Casimir bounds for spins 1 and 5/2 on a polyhedron of 3 triangles, 3 quadrilaterals and 1 pentagon

Sites 1…5 have spin s = 5/2; sites 6, 7, 8 have spin s = 1. H = Σ J Sᵢ·Sⱼ over 13 bonds:
J = 3 on 1–2, 1–5, 2–3, 3–4, 4–5
J = 1 on 6–7, 6–8, 7–8
J = −1 on 1–8, 2–7, 3–7, 4–7, 5–6
Bound E₀, the lowest of its 209,952 energies, by splitting H into solvable pieces.

Bounds are rounded outwards (lower ones down, upper ones up). Gaps, the slack and its shares come from the printed numbers.

If H is a sum of pieces, E₀ is at least the sum of their lowest eigenvalues. S(A) sums the spins on the sites A, so S(A)² = Σ s(s+1) + 2Σ Sᵢ·Sⱼ. Two such spins of sizes a and b, coupled to c (written a ⊗ b → c), have S(A)·S(B) = [c(c+1) − a(a+1) − b(b+1)]/2. Images are under (1 5)(2 4)(6 8).

Minimizing each bond, E₀ ≥ −5×3×(5/2)×(5/2 + 1) − 5×1×(5/2) − 3×1×(1 + 1) = −149.75. That would need S₁·S(2,5) = −2×8.75 = −17.5, below its minimum −15.

A star is a site with some of its neighbours. A linear program shares the couplings among stars:
  1.5 S₁·S(2,5) ≥ −1.5×(5/2)×(5 + 1) = −22.5; likewise S₅·S(1,4)
  1.5 S₂·S(1,3) ≥ −1.5×(5/2)×(5 + 1) = −22.5; likewise S₄·S(3,5)
  1.5 S₃·S(2,4) ≥ −1.5×(5/2)×(5 + 1) = −22.5
  0.5 S₆·S(7,8) ≥ −0.5×1×(2 + 1) = −1.5; likewise S₈·S(6,7)
  0.5 S₇·S(6,8) ≥ −0.5×1×(2 + 1) = −1.5
  −S₁·S₈ ≥ −(5/2)×1 = −2.5; likewise S₅·S₆
  −S₂·S₇ ≥ −(5/2)×1 = −2.5; likewise S₄·S₇
  −S₃·S₇ ≥ −(5/2)×1 = −2.5
Pairs in several pieces get their full J: 2×1.5 = 3 on 1–2, 1–5, 2–3; 2×0.5 = 1 on 6–7, 6–8 (and pairs equivalent by symmetry). So E₀ ≥ −2×22.5 − 2×22.5 − 22.5 − 2×1.5 − 1.5 − 2×2.5 − 2×2.5 − 2.5 = −129.5. No weights do better: ⟨Sᵢ·Sⱼ⟩ = −7.5 on 1–2, 1–5, 2–3, 3–4, 4–5; 2.5 on 1–8, 2–7, 3–7, 4–7, 5–6; −1.5 on 6–7, 6–8, 7–8 obeys all such inequalities at this energy. But it makes S(6,7,8)² = 6 + 2×(−3×1.5) = −3, below its minimum 0.

Adding triangles:
  1.5 S₁·S(2,5) ≥ −1.5×(5/2)×(5 + 1) = −22.5; likewise S₅·S(1,4)
  1.5 S₂·S(1,3) ≥ −1.5×(5/2)×(5 + 1) = −22.5; likewise S₄·S(3,5)
  1.5 S₃·S(2,4) ≥ −1.5×(5/2)×(5 + 1) = −22.5
  0.5 S(6,7,8)² ≥ 0
  −S₁·S₈ ≥ −(5/2)×1 = −2.5; likewise S₅·S₆
  −S₂·S₇ ≥ −(5/2)×1 = −2.5; likewise S₄·S₇
  −S₃·S₇ ≥ −(5/2)×1 = −2.5
Pairs in several pieces get their full J: 2×1.5 = 3 on 1–2, 1–5, 2–3 (and pairs equivalent by symmetry). Subtract the squares' s(s+1) terms, 1.5×2 = 3. So E₀ ≥ −2×22.5 − 2×22.5 − 22.5 − 2×2.5 − 2×2.5 − 2.5 − 3 = −128. Bicliques such as S(1,6)·S(5,8) gain nothing.

S(A)², S(B)² and S(A)·S(B) commute, so mixed pieces are solvable too, bonded or not:
  (41/50) S(1…5)² ≥ (41/50)×(1/2)×(3/2) = 123/200
  −S₇·S(2,3,4) + (41/200) S(2,3,4)² is least at 1 ⊗ 3/2 → 5/2: −(3/2) + (41/200)×(15/4) = −117/160
  −(11/20) S₁·S(3,4) + (69/200) S(3,4)² is least at 5/2 ⊗ 1 → 7/2: −(11/20)×(5/2) + (69/200)×2 = −137/200 [2 images]
  −(109/100) S₂·S(4,5) + (17/25) S(4,5)² is least at 5/2 ⊗ 2 → 9/2: −(109/100)×5 + (17/25)×6 = −137/100 [2 images]
  −(109/100) S₃·S(1,5) + (17/25) S(1,5)² is least at 5/2 ⊗ 2 → 9/2: −(109/100)×5 + (17/25)×6 = −137/100
  (13/50) S₃·S(2,4) + (13/200) S(2,4)² is least at 5/2 ⊗ 5 → 5/2: (13/50)×(−15) + (13/200)×30 = −39/20
  (1/2) S(6,7,8)² ≥ 0
  −S₁·S₈ ≥ −(5/2)×1 = −5/2; likewise S₅·S₆
Pairs in several pieces get their full J: 41/25 + 34/25 = 3 on 1–2, 1–5; 41/25 − 11/20 − 109/100 = 0 on 1–3, 1–4; 41/25 + 69/100 + 41/100 + 13/50 = 3 on 2–3; 41/25 + 41/100 + 13/100 − 2×109/100 = 0 on 2–4 (and pairs equivalent by symmetry). Subtract the squares' s(s+1) terms, (2061/200)×(35/4) + (3/2)×2 = 14907/160. So E₀ ≥ 123/200 − 117/160 − 2×137/200 − 2×137/100 − 137/100 − 39/20 − 2×5/2 − 14907/160 = −21143/200.

Any state's mean energy bounds E₀ from above. A collinear state with 2, 5, 6 down frustrates 2–7, 3–4, 7–8 and gives −4×18.75 − 4×2.5 − 2×1 + 1 + 2.5 + 18.75 = −64.75. In a coupled state Sᵢ acts as gᵢS(A) (projection theorem), with g = 1 at first. Joining A to B adds the energy K times the product S(A)·S(B), where K = Σ J gᵢgⱼ over the bonds between them:
  Align S(1,8) to 7/2: g = 2/7 for s = 1 and 5/7 for s = 5/2, inner bonds −1×2.5 = −2.5.
  Align S(2,4) to 5: g = 1/2.
  Align S(5,6) to 7/2: g = 2/7 for s = 1 and 5/7 for s = 5/2, inner bonds −1×2.5 = −2.5.
  S(2,4) with S₃, 5 ⊗ 5/2 → 5/2: product (8.75 − 30 − 8.75)/2 = −15, K = 2×3×(1/2) = 3, energy −45; g scales by (30 − 15)/8.75 = 12/7 and −5/7.
  S(1,8) with S(5,6), 7/2 ⊗ 7/2 → 3: product (12 − 15.75 − 15.75)/2 = −9.75, K = 3×(5/7)×(5/7) + 1×(2/7)×(2/7) = 79/49, energy −3081/196; g scales by 1/2 and 1/2.
  S(2,3,4) with S₇, 5/2 ⊗ 1 → 7/2: product (15.75 − 8.75 − 2)/2 = 2.5, K = −2×1×(6/7) − 1×(−5/7) = −1, energy −2.5; g scales by (8.75 + 2.5)/15.75 = 5/7 and 2/7.
  S(1,5,6,8) with S(2,3,4,7), 3 ⊗ 7/2 → 1/2: product (0.75 − 12 − 15.75)/2 = −13.5, K = 2×3×(5/14)×(30/49) + 2×1×(1/7)×(2/7) = 478/343, energy −6453/343.
So E₀ ≤ −3×2.5 − 45 − 3081/196 − 6453/343 < −87.03, with S = 1/2.

method | certified E₀ | relative gap to −100.53
13 bonds | ≥ −149.75 | 49%
+ 54 stars | ≥ −129.50 | 29%
+ 3 triangles | ≥ −128.00 | 27%
+ 4 bicliques | ≥ −128.00 | 27%
11 pieces as above | ≥ −105.72 | 5.2%
best mixed pieces found (0.1 s) | ≥ −105.52 | 5.0%
SDP, ⟨O†O⟩ ≥ 0 for O linear in the spins (16 moments, <0.1 s) | ≥ −120.23 | 20%
SDP, O quadratic (230 moments, 0.2 s) | ≥ −101.85 | 1.3%
collinear | ≤ −64.75 | 36%
coupled | ≤ −87.03 | 13%
matrix-product state (53 multiplets kept, S = 1/2, 1 s) | ≤ −100.53 | 0

Uncertified ⟨Sᵢ·Sⱼ⟩, averaged over images, in the matrix-product state (coupled state in brackets): −5.85 (−2.95) on 1–2, −6.27 (−4.97) on 1–5, 2.18 (2.50) on 1–8, −6.43 (−7.50) on 2–3, 1.63 (2.14) on 2–7, −1.90 (−1.79) on 3–7, −0.56 (−0.55) on 6–7, −1.17 (−0.80) on 6–8. The last split's slack, −100.53 + 105.715 = 5.185, divides among its pieces by how far their means in that state (from unrounded correlations) exceed their minima:
piece | mean | minimum | share with images
−1.09 S₂·S(4,5) + 0.68 S(4,5)² | −0.62 | −1.37 | 29%
−0.55 S₁·S(3,4) + 0.345 S(3,4)² | −0.33 | −0.685 | 14%
0.5 S(6,7,8)² | 0.71 | 0 | 14%
−1.09 S₃·S(1,5) + 0.68 S(1,5)² | −0.68 | −1.37 | 13%
−S₁·S₈ | −2.18 | −2.5 | 12%
−S₇·S(2,3,4) + 0.205 S(2,3,4)² | −0.22 | −117/160 | 10%
0.82 S(1…5)² | 0.98 | 0.615 | 7%
0.26 S₃·S(2,4) + 0.065 S(2,4)² | −1.879 | −1.95 | 1%